The order of the low levels of LiHeH⁴⁺ (isosceles triangle with apex angle 90°, R = 0.8 bohr)

Two electrons move in the continuum around fixed nuclei: He and H are each a distance R from Li, at an angle of 90°, where R = 0.8. In atomic units Ĥ = h₁ + h₂ + 1/r₁₂, with h = −∇²/2 − 2/r_He − 3/r_Li − 1/r_H. Energies omit the nuclear repulsion, 3/0.8 + 6/0.8 + 2/1.131 ≈ 13.018. The point group is Cs, with He at (0.55, 0, 0), Li at (−0.23, −0.19, 0) and H at (−0.42, 0.58, 0). Levels are numbered 1¹A′, 2¹A′, … in each sector. How much of their order can be proved?

Bounds are rounded outwards (lower ones down, upper ones up). Gaps come from the printed numbers.

The states of h below −1.4 are counted by the eigenvalues above 1 of its Birman–Schwinger kernel. Expanding that in 1518 Sturmians, with a bound on the rest, shows that eigenvalue number 15 is at most 0.922, so there are only 14: 10×a′ + 4×a″. Gaussian orbitals |i⟩ approximate those, and 7×a′ + 3×a″ more allow for correlation. Bounds on their residuals prove h ≥ Σ eᵢ|i⟩⟨i| − 1.4(1 − P), where P projects on all 24. These are the main ones used below, with their radius about the centre of charge, their mean inverse distance from each kind of centre (which shows where they sit) and their e:

orbital | √⟨r²⟩ | ⟨1/r_He⟩ | ⟨1/r_Li⟩ | ⟨1/r_H⟩ | e
1a′ | 0.577 | 1.54 | 2.90 | 1.27 | −8.439
2a′ | 0.897 | 2.11 | 1.49 | 0.94 | −4.947
3a′ | 1.08 | 0.95 | 1.20 | 1.59 | −4.017
1a″ | 1.17 | 0.96 | 1.08 | 0.88 | −3.533
4a′ | 1.6 | 0.74 | 0.99 | 0.70 | −2.998

Without repulsion a configuration has its bare energy, the sum of its e. A state with an electron outside P is only known to lie above −8.439 − 1.4 = −9.839, a ceiling on every bound from these orbitals. Bazley's projection restores part of the repulsion: by Cauchy–Schwarz, 1/r₁₂ is at least the operator that is (Q r₁₂ Q)⁻¹ on a set Q of configurations and 0 elsewhere, so that replacement lowers every level. Here Q holds all 576 products, and the true Ĥ in the same space gives upper bounds (11 s). Each gap is relative to the level's distance below the one-electron ion at −8.438.

level | leading configuration (uncertified) | its bare energy | lower | upper | gap
1¹A′ | (1a′)² 98% | −8.439 − 8.439 = −16.878 | −15.239 | −15.119 | 1.8%
1³A′ | 1a′ 2a′ 99% | −8.439 − 4.947 = −13.386 | −12.401 | −12.380 | 0.53%
2¹A′ | 1a′ 2a′ 95% | −8.439 − 4.947 = −13.386 | −12.029 | −11.928 | 2.9%
2³A′ | 1a′ 3a′ 98% | −8.439 − 4.017 = −12.456 | −11.546 | −11.526 | 0.65%
3¹A′ | 1a′ 3a′ 95% | −8.439 − 4.017 = −12.456 | −11.360 | −11.295 | 2.3%
1³A″ | 1a′ 1a″ 98% | −8.439 − 3.533 = −11.972 | −11.097 | −11.079 | 0.68%
1¹A″ | 1a′ 1a″ 95% | −8.439 − 3.533 = −11.972 | −10.972 | −10.925 | 1.9%
3³A′ | 1a′ 4a′ 98% | −8.439 − 2.998 = −11.437 | −10.723 | −10.708 | 0.66%
4¹A′ | 1a′ 4a′ 94% | −8.439 − 2.998 = −11.437 | −10.626 | −10.579 | 2.2%

The same calculation puts every other level at −10.019 or above, so exactly 5·1 + 4·3 = 17 states lie lower, counting each level's spin and spatial degeneracy. The proved order is 1¹A′ < 1³A′ < 2¹A′ < 2³A′ < 3¹A′ < 1³A″ < 1¹A″ < 3³A′ < 4¹A′.

Separate Temple–Lehmann bounds with correlated Gaussians narrow 1¹A′ to [−15.1275479, −15.1275002], 1³A′ to [−12.383016, −12.382530], 2¹A′ to [−11.9460, −11.9403], 3¹A′ to [−11.315, −11.303] and 4¹A′ to [−10.609, −10.589].

Where one configuration makes up at least half of both a triplet and a singlet of the same symmetry, the best of these enclosures test Hund's rule. The means are those of the pure configuration in each spin:

configuration | levels | ⟨r₁₂⟩ | ⟨1/r₁₂⟩ | singlet − triplet | lower level
1a′ 2a′ | 1³A′, 2¹A′ | 1.12, 0.879 | 1.03, 1.56 | [0.436530, 0.442716] | triplet
1a′ 3a′ | 2³A′, 3¹A′ | 1.22, 1.06 | 0.960, 1.25 | [0.211, 0.243] | triplet
1a′ 1a″ | 1³A″, 1¹A″ | 1.27, 1.14 | 0.929, 1.15 | [0.107, 0.172] | triplet
1a′ 4a′ | 3³A′, 4¹A′ | 1.54, 1.50 | 0.758, 0.932 | [0.099, 0.134] | triplet